Effective mass along ∇x from the ground state's density, in a simple cubic lattice with space group P2₁3

In the infinite continuum, H = −∇² + (∇²√ρ)/√ρ has ground state √ρ, where

ρ = 1 − 0.7 C₁ − 0.2 C₂
C₁ = cos x cos y cos z
C₂ = cos 2x sin y cos z + cyclic

For small k along ∇x the lowest band is φ|k|². Bound φ = m/m*, which is also a mean-field condensate's superfluid fraction at this density. “+ cyclic” adds the two images, under x → y → z → x, of all the terms before it in its sum.

Bounds are rounded outwards (lower ones down, upper ones up). Percentages come from the printed numbers.

For periodic u, the state √ρ exp(iκ(x + u)) has energy κ²J, where J = ⟨ρ|∇(x + u)|²⟩ is a mean over the cell. The best u is exact to order κ², so φ = min J. Subdividing the cell proves 0.23 ≤ ρ ≤ 1.77, so φ ≥ 0.23. By Cauchy–Schwarz, any conserved current also gives a lower bound. A uniform one gives φ ≥ 1/⟨1/ρ⟩ ≥ 0.90, and straight streamlines (Leggett) the mean of each line's harmonic mean, φ ≥ 0.91. At fixed x, ρ averages to 1, so no u(x) improves on φ ≤ 1.

Any u has a residual r = ∇·ρ∇(x + u), and correcting it would lower J by exactly ⟨r (−∇·ρ∇)⁻¹ r⟩. Replacing ρ there by its extremes puts the minimum between J − R/0.23 and J − R/1.77, where R = ⟨r (−∇²)⁻¹ r⟩. These 34 waves are needed, with −∇²f = tf:

wave | t | mean square
f₁ = sin x cos y cos z | 3 | 1/8
f₂ = sin 2x sin y cos z | 6 | 1/8
f₃ = sin x cos 2y sin z | 6 | 1/8
f₄ = cos x cos y cos 2z | 6 | 1/8
f₅ = cos z | 1 | 1/2
f₆ = sin 2x | 4 | 1/2
f₇ = cos 2x cos z | 5 | 1/4
f₈ = sin x sin 2y | 5 | 1/4
f₉ = cos 2y cos z | 5 | 1/4
f₁₀ = cos x sin 2y cos z | 6 | 1/8
f₁₁ = sin x sin y sin 2z | 6 | 1/8
f₁₂ = sin 2x cos 2y | 8 | 1/4
f₁₃ = sin 2x cos 2z | 8 | 1/4
f₁₄ = cos 2x cos 2y cos z | 9 | 1/8
f₁₅ = sin 2x cos y sin 2z | 9 | 1/8
f₁₆ = sin x sin 2y cos 2z | 9 | 1/8
f₁₇ = cos 3z | 9 | 1/2
f₁₈ = sin 2x cos 2y cos 2z | 12 | 1/8
f₁₉ = sin 3x sin 2y | 13 | 1/4
f₂₀ = cos 2x cos 3z | 13 | 1/4
f₂₁ = cos 2y cos 3z | 13 | 1/4
f₂₂ = cos 3x sin 2y cos z | 14 | 1/8
f₂₃ = sin 3x sin y sin 2z | 14 | 1/8
f₂₄ = sin x sin 3y sin 2z | 14 | 1/8
f₂₅ = cos x sin 2y cos 3z | 14 | 1/8
f₂₆ = sin 4x | 16 | 1/2
f₂₇ = sin 3x sin 2y cos 2z | 17 | 1/8
f₂₈ = sin 2x cos 3y sin 2z | 17 | 1/8
f₂₉ = cos 2x cos 2y cos 3z | 17 | 1/8
f₃₀ = sin 4x cos 2y | 20 | 1/4
f₃₁ = sin 4x cos 2z | 20 | 1/4
f₃₂ = sin 3x sin 3y sin 2z | 22 | 1/8
f₃₃ = cos 3x sin 2y cos 3z | 22 | 1/8
f₃₄ = sin 4x cos 2y cos 2z | 24 | 1/8

∇x·∇C₁ = −f₁ and ∇x·∇C₂ = −2 f₂ − f₃ + f₄. So u = 0 has r = 0.7 f₁ + 0.4 f₂ + 0.2 f₃ − 0.2 f₄ and R = 0.7²×(1/8)/3 + 0.4²×(1/8)/6 + 0.2²×(1/8)/6 + 0.2²×(1/8)/6 ≈ 0.025417, giving 0.889 ≤ φ ≤ 0.986, which gains nothing from below. Next vary u in f₁ and f₂.

−∇·(C₁∇f₁) = (1/4) f₆ + (1/2) f₁₂ + (1/2) f₁₃ + (3/4) f₁₈
−∇·(C₂∇f₁) = −(1/8) f₅ − (1/8) f₇ − (1/8) f₈ + (1/8) f₉ − (3/8) f₁₄ + (3/8) f₁₅ − (3/8) f₁₆ + (3/8) f₁₇ + (5/8) f₁₉ − (5/8) f₂₀ + (5/8) f₂₁ + (7/8) f₂₇ + (7/8) f₂₈ − (7/8) f₂₉
−∇·(C₁∇f₂) = (1/2) f₈ + (3/4) f₁₆ + f₁₉ + (5/4) f₂₇
−∇·(C₂∇f₂) = (3/8) f₁₀ − (3/8) f₁₁ − (7/8) f₂₂ − (7/8) f₂₃ + (7/8) f₂₄ + (7/8) f₂₅ + f₂₆ − (5/4) f₃₀ + (5/4) f₃₁ + (11/8) f₃₂ − (11/8) f₃₃ − (3/2) f₃₄

With coefficients c₁ and c₂, J = 1 − 0.175 c₁ − 0.1 c₂ + 0.375 c₁² + 0.75 c₂². Near its minimum, u = 0.23 f₁ + 0.07 f₂ has J ≈ 0.9763 and
r = 0.01 f₁ − 0.02 f₂ + 0.2 f₃ − 0.2 f₄ − 0.00575 f₅ + 0.04025 f₆ − 0.00575 f₇ + 0.01875 f₈ + 0.00575 f₉ + 0.00525 f₁₀ − 0.00525 f₁₁ + 0.0805 f₁₂ + 0.0805 f₁₃ − 0.01725 f₁₄ + 0.01725 f₁₅ + 0.0195 f₁₆ + 0.01725 f₁₇ + 0.12075 f₁₈ + 0.07775 f₁₉ − 0.02875 f₂₀ + 0.02875 f₂₁ − 0.01225 f₂₂ − 0.01225 f₂₃ + 0.01225 f₂₄ + 0.01225 f₂₅ + 0.014 f₂₆ + 0.1015 f₂₇ + 0.04025 f₂₈ − 0.04025 f₂₉ − 0.0175 f₃₀ + 0.0175 f₃₁ + 0.01925 f₃₂ − 0.01925 f₃₃ − 0.021 f₃₄.
Then R ≈ 0.00278 (its largest parts being 30% from f₃, 30% from f₄ and 7.3% from f₁₂), so 0.964 ≤ φ ≤ 0.975. The best u has the symmetry of ∇x·∇ρ, and all such waves up to a cutoff give:

symmetrized waves in u | J ≤ | φ ≥ | φ ≤ | width/(1 − φ) | time
20 with t ≤ 6 | 0.9743 | 0.9701 | 0.9738 | 14% | 0.8 ms
45 with t ≤ 12 | 0.9736 | 0.9718 | 0.9734 | 6.0% | 0.7 ms
109 with t ≤ 21 | 0.97319 | 0.97296 | 0.97316 | 0.74% | 1 ms
255 with t ≤ 38 | 0.973123 | 0.973102 | 0.973120 | 0.067% | 3 ms
376 with t ≤ 50 | 0.9731171 | 0.9731132 | 0.9731166 | 0.013% | 5 ms

So 1.0276260 ≤ m*/m ≤ 1.0276297. Second order in ρ − 1 gives 1 − 0.025417, which is provably too high, by about 5.5% of 1 − φ.

Changing the modulation gives:

ρ | second order | certified φ
1 − 0.35 C₁ − 0.1 C₂ | 0.9936 | [0.9935, 0.9936]
1 − 0.2 C₂ | 0.9950 | [0.9949, 0.9950]
1 − 0.7 C₁ | 0.9796 | [0.9786, 0.9787]